Boundary terms in a cluster bound for the spinless t–V model on the star lattice at n = 5/6

Spinless fermions move on an infinite two-dimensional lattice with sites A, B, C, D, E and F in each cell. Each cell's bonds, with the far end's cell offset in brackets, are of two types:
  α (in triangles): A–B, A–C, B–C, D–E, D–F, E–F
  β (between triangles): A–D, E–B(1,0), F–C(0,1)
Each site has three bonds.

  H = Σ_bonds [−t T_ij + V n_i n_j],

with T_ij = c†_i c_j + h.c. and n_i = c†_i c_i. Here t = 1 and V = 1.5. There are n = 5/6 fermions per site, or 5 per cell, and e is the ground-state energy per site.

Take the cluster A00 B00 D00 E00 F00 C01, with sites numbered 1 to 6 in that order. Sites are named by position, so B10 is site B of cell (1,0). Which equalities between the means of equivalent operators raise its lower bound on e most, starting from equal weights?

Bounds are rounded outwards (lower ones down, upper ones up). Gaps and percentages come from the printed numbers.

Averaging a ground state over the lattice's symmetries keeps its energy and gives equivalent terms equal means. All sites are equivalent. So if a cluster operator h has the same total coefficient, for each type of term, as one cell of H − μ Σ n_i, then 6e − 5μ = ⟨h⟩, which is at least the lowest level λ of h over all sectors of particle number. Each bound has its own best μ, and a cluster's means refer to a mixture of the lowest states of h with the right density. The cluster has the bonds α 12 34 35 45, β 13 56. Equal weights give
  h = −1.5(T_12 + T_13 + T_34 + T_35 + T_45 + T_56) + 2.25(n_1 n_2 + n_1 n_3 + n_3 n_4 + n_3 n_5 + n_4 n_5 + n_5 n_6) − μ[(n_1 + n_2 + n_3 + n_4 + n_5 + n_6)],
and e ≥ 0.7964 at μ ≈ 5.92. The largest sector has 20 states. Some of the means that should agree are (uncertified)
  T_12 0.035, T_34 0.041, T_35 0.892, T_45 −0.036;
  n_1 n_2 0.921, n_3 n_4 0.496, n_3 n_5 0.102, n_4 n_5 0.604;
  T_13 0.390, T_56 0.183;
  n_1 n_3 0.422, n_5 n_6 0.583;
  n_1 0.925, n_2 0.996, n_3 0.497, n_4 0.999, n_5 0.605, n_6 0.979.

Upper bounds come from trial states. Uncorrelated sites, filled at random, have energy 1.5625. A Hartree–Fock state (densities that differ by up to 0.25 on equivalent sites) gives e ≤ 1.1931. Separate strips holding 17/18 of the bonds, in matrix-product states of bond dimension 120, give e ≤ 1.1912. A gap is the distance from a lower bound to 1.1912, relative to the energy 1.5625 − 1.1912 = 0.3713 gained over the uncorrelated sites.

If operators O₁ and O₂ are equivalent in the lattice, a multiple of O₁ − O₂ may be added to h, and the best one forces ⟨O₁⟩ = ⟨O₂⟩. For the five types of operator whose means disagree most, among simple ones on up to three orbitals, imposing just the most violated relation gives
  n_4 T_35 − n_3 T_45, with mean 0.928: e ≥ 0.8676;
  T_35 − T_45, with mean 0.928: e ≥ 0.8676;
  n_6 T_35 − n_6 T_45, with mean 0.928: e ≥ 0.8676;
  n_2 T_35 − n_5 T_12, with mean 0.857: e ≥ 0.8863;
  n_1 n_2 − n_3 n_5, with mean 0.819: e ≥ 0.9264.
Each step below makes such trials and keeps the best, reoptimizing all coefficients. An arrow is a translation, and ~ another symmetry.
step | O₁ | O₂ | their sites | ⟨O₁⟩, ⟨O₂⟩ before | both after | lower bound | its rise as a share of the starting gap
1 | n_1 n_2 | n_3 n_5 | A00 B00 ~ D00 F00 | 0.921, 0.102 | 0.512 | 0.9264 | 33%
2 | n_4 n_5 n_6 | n_1 n_3 n_5 | E00 F00 C01 ~ A00 D00 F00 | 0.873, 0.079 | 0.498 | 1.0571 | 33%
3 | n_6 | n_5 | C01 ~ F00 | 0.953, 0.660 | 0.989 | 1.0691 | 3.0%
4 | n_1 T_34 | n_1 T_35 | A00 D00 E00 ~ A00 D00 F00 | 0.682, −0.108 | 0.155 | 1.1002 | 7.9%
5 | n_2 n_3 | n_1 n_4 | B00 D00 ~ A00 E00 | 0.776, 0.506 | 0.701 | 1.1175 | 4.4%
6 | n_3 T_12 | n_6 T_35 | D00 A00 B00 ~ C01 D00 F00 | 0.311, 0.137 | 0.256 | 1.1457 | 7.1%
7 | n_4 T_35 | n_3 T_45 | E00 D00 F00 ~ D00 E00 F00 | 0.244, −0.007 | 0.135 | 1.1539 | 2.1%
8 | n_2 T_13 | n_5 T_13 | B00 A00 D00 ~ F00 A00 D00 | 0.383, 0.249 | 0.342 | 1.1639 | 2.5%
9 | n_3 n_5 n_6 | n_1 n_3 n_4 | D00 F00 C01 ~ A00 D00 E00 | 0.529, 0.457 | 0.500 | 1.1666 | 0.7%

Steps 2, 4, 5, 6, 7, 8 and 9 bring in operators that h did not contain. Rounded to three decimals, the final certificate, at μ = 6.5, adds to h
  3.294(n_1 n_2 − n_3 n_5) + 1.4(n_4 n_5 n_6 − n_1 n_3 n_5) + 0.909(n_6 − n_5) − 0.497(n_1 T_34 − n_1 T_35) + 0.956(n_2 n_3 − n_1 n_4) + 1.5(n_3 T_12 − n_6 T_35) + 0.503(n_4 T_35 − n_3 T_45) + 1.726(n_2 T_13 − n_5 T_13) + 0.444(n_3 n_5 n_6 − n_1 n_3 n_4).
With 0, 1, 2, … fermions the lowest levels are about 0.00, −10.27, −19.41, −24.56, −25.500, −25.500, −25.500. The proved minimum gives e ≥ [−25.5002 + 6.5 × 5]/6 ≥ 1.1666.

Optimizing the weights of H's terms imposes 13 relations and gives 1.1666. Whole families add next to nothing to that. The trials were of T_ij, n_i n_j, n_k T_ij and n_k n_i n_j, alone and in combination.

The gap 0.0246 of the best bound splits among the terms of H by the difference of their uncertified means:
term | coefficient per site | mean in the bound | in the best trial state | part of the gap
T_ij on α bonds | −1 | 0.16667 | 0.16202 | 0.0047
n_i n_j on α bonds | 1.5 | 0.66667 | 0.67172 | 0.0076
T_ij on β bonds | −0.5 | 0.33333 | 0.31017 | 0.0116
n_i n_j on β bonds | 0.75 | 0.66667 | 0.66750 | 0.0006
These approximate parts add up to 0.0245.

Result: 1.1666 ≤ e ≤ 1.1912, a gap of 6.6%. The lower bound comes from step 9, as worked above.